A quantum dot of twelve unit cubes in three layers

Layer 1:
· · · ·
· · · ·
A B · ·
C D · ·

Layer 2:
· · E ·
· F G H
I J K ·
· · · ·

Layer 3:
· · · ·
· · L ·
· · · ·
· · · ·

Layers are stacked along z, with x to the right and y up the page. Bound the lowest eigenvalue λ of the continuum −∇² in the union of A to L, with ψ = 0 on its surface. Is the seven-point finite-difference eigenvalue a bound here?

Bounds are rounded outwards (lower ones down, upper ones up). Gaps come from the printed bounds.

Enlarging the dot lowers λ, so the enclosing 4×4×3 box gives λ ≥ π²(1/16 + 1/16 + 1/9) ≥ 2.330. The ball of the same volume 12, with a radius just under 1.4203, lies lower too (Faber–Krahn), so λ ≥ π²/1.4203² ≥ 4.892. Along a wall-to-wall chord of length ℓ, the kinetic energy is at least π²/ℓ² per unit probability. Summed over the axis-parallel chords through a point, 1/ℓ² is 1/9 + 1/9 + 1/4 = 17/36 in G; 1/9 + 1/4 + 1/4 = 11/18 in J; 1/4 + 1/4 + 1/4 = 3/4 in A and B; 1/9 + 1/9 + 1 = 11/9 in K; 1/9 + 1/4 + 1 = 49/36 in F and I; 1/4 + 1/4 + 1 = 3/2 in C and D; and no less in E, H and L. So λ ≥ 17π²/36 ≥ 4.660.

A plane section, which costs at least its own lowest level (certified separately), can replace two of the chords. Each cube then pays for its section and for the chord normal to it.

normal | sections and their lower bounds | a cheapest cube | λ ≥
x | EGKL 8.10; BDFJ 8.58; ACI 9.58; H 19.73 | G: 8.10 + π²/9 | 9.19
y | ABIJK 4.69; FGHL 8.10; CD 12.33; E 19.73 | K: 4.69 + π²/9 | 5.78
z | EFGHIJK 4.16; ABCD 4.93; L 19.73 | G: 4.16 + π²/4 | 6.62

The inscribed 2×2×1 box ABCD gives λ ≤ 3π²/2 ≤ 14.81. A better trial state mixes the normalized ground states of four boxes, each extended by zero: u₁ on ABCD (2×2×1, level 14.81), u₂ on ABIJ (2×1×2, level 14.81), u₃ on FGJK (2×2×1, level 14.81) and u₄ on IJK (3×1×1, level 20.84). Where they overlap, (∫uᵢuⱼ, ∫∇uᵢ·∇uⱼ) is (0.360, 2.67) for u₁u₂; (0.114, 0.283) for u₂u₃; (0.487, 6.53) for u₂u₄ and u₃u₄. These are rounded to the safe side, and ψ = 8u₁ + 10u₂ + 5u₃ − u₄ has ∫ψ² ≥ 244.39 and ∫|∇ψ|² ≤ 3079.53, so λ ≤ 12.61.

Hersch's method gives each shared face its own number p, and adds p∫ψ² over that face to the energy on one side and −p∫ψ² on the other, which changes nothing in total. Each cube then separates into intervals with these Robin coefficients at their ends (∞ at walls), and λ is at least the lowest cube's level. The table gives each interval's two coefficients and its ground state, with rounded constants and coordinates measured within the cube, and adds up the exact levels, each rounded down.

cube | x ends: ground state | y | z | level ≥
A | (∞, −0.5): sin(1.17x) | (1.5, ∞): sin(2.17(1−y)) | (∞, 0.9): sin(1.99z) | 1.35 + 4.72 + 3.97 = 10.04
B | (0.5, ∞): sin(1.84(1−x)) | (1.8, ∞): sin(2.25(1−y)) | (∞, −0.4): sin(1.26z) | 3.37 + 5.04 + 1.59 = 10.00
C | (∞, −0.3): sin(1.35x) | (∞, −1.5): sinh(1.29y) | (∞, ∞): sin(πz) | 1.82 − 1.66 + 9.86 = 10.02
D | (0.3, ∞): sin(1.74(1−x)) | (∞, −1.8): sinh(1.68y) | (∞, ∞): sin(πz) | 3.03 − 2.82 + 9.86 = 10.07
E | (∞, ∞): sin(πx) | (−3.1, ∞): sinh(3.09(1−y)) | (∞, ∞): sin(πz) | 9.86 − 9.54 + 9.86 = 10.18
F | (∞, −0.1): sin(1.50x) | (−1.6, ∞): sinh(1.43(1−y)) | (∞, ∞): sin(πz) | 2.26 − 2.04 + 9.86 = 10.08
G | (0.1, 3.1): sin(1.26(1−x) + 0.39) | (0.6, 3.1): sin(1.50(1−y) + 0.45) | (∞, 3.1): sin(2.47z) | 1.59 + 2.25 + 6.09 = 9.93
H | (−3.1, ∞): sinh(3.09(1−x)) | (∞, ∞): sin(πy) | (∞, ∞): sin(πz) | −9.54 + 9.86 + 9.86 = 10.18
I | (∞, −1): x | (∞, ∞): sin(πy) | (−0.9, ∞): sin(0.542(1−z)) | 9.86 + 0.29 = 10.15
J | (1, 1.3): cos(1.38x − 0.63) | (∞, 1.6): sin(2.20y) | (0.4, ∞): sin(1.79(1−z)) | 1.90 + 4.83 + 3.20 = 9.93
K | (−1.3, ∞): sinh(0.978(1−x)) | (∞, −0.6): sin(1.05y) | (∞, ∞): sin(πz) | −0.96 + 1.10 + 9.86 = 10.00
L | (∞, ∞): sin(πx) | (∞, ∞): sin(πy) | (−3.1, ∞): sinh(3.09(1−z)) | 9.86 + 9.86 − 9.54 = 10.18

Hence λ ≥ 9.93, set by G and J, which beats the planes' 9.19. Subdividing tightens this. Each row below uses the optimal p on its grid for the lower bound, and Rayleigh–Ritz with piecewise triquadratic functions for the upper one. Graded parts grow as 1:3:5 from both ends.

parts per side | numbers p | functions | lower | upper | gap/upper | time
1 | 14 | 29 | 10.02 | 11.86 | 16% | 10 ms
2 equal | 200 | 459 | 10.65 | 11.66 | 8.7% | 40 ms
4 equal | 1952 | 4823 | 11.10 | 11.56 | 4.0% | 0.3 s
4 graded | 1952 | 4823 | 11.20 | 11.54 | 2.9% | 0.3 s
6 graded | 6984 | 17699 | 11.34 | 11.52 | 1.6% | 2.1 s

On a box, the seven-point Laplacian always underestimates λ. On this region it gives, in floating point:

spacing | inner points | eigenvalue | verdict
1/2 | 29 | 11.21 | too low
1/3 | 158 | 11.60 | too high
1/4 | 459 | 11.67 | too high
1/6 | 1865 | 11.66 | too high
1/8 | 4823 | 11.63 | too high

It errs on both sides, so it is no bound of either kind.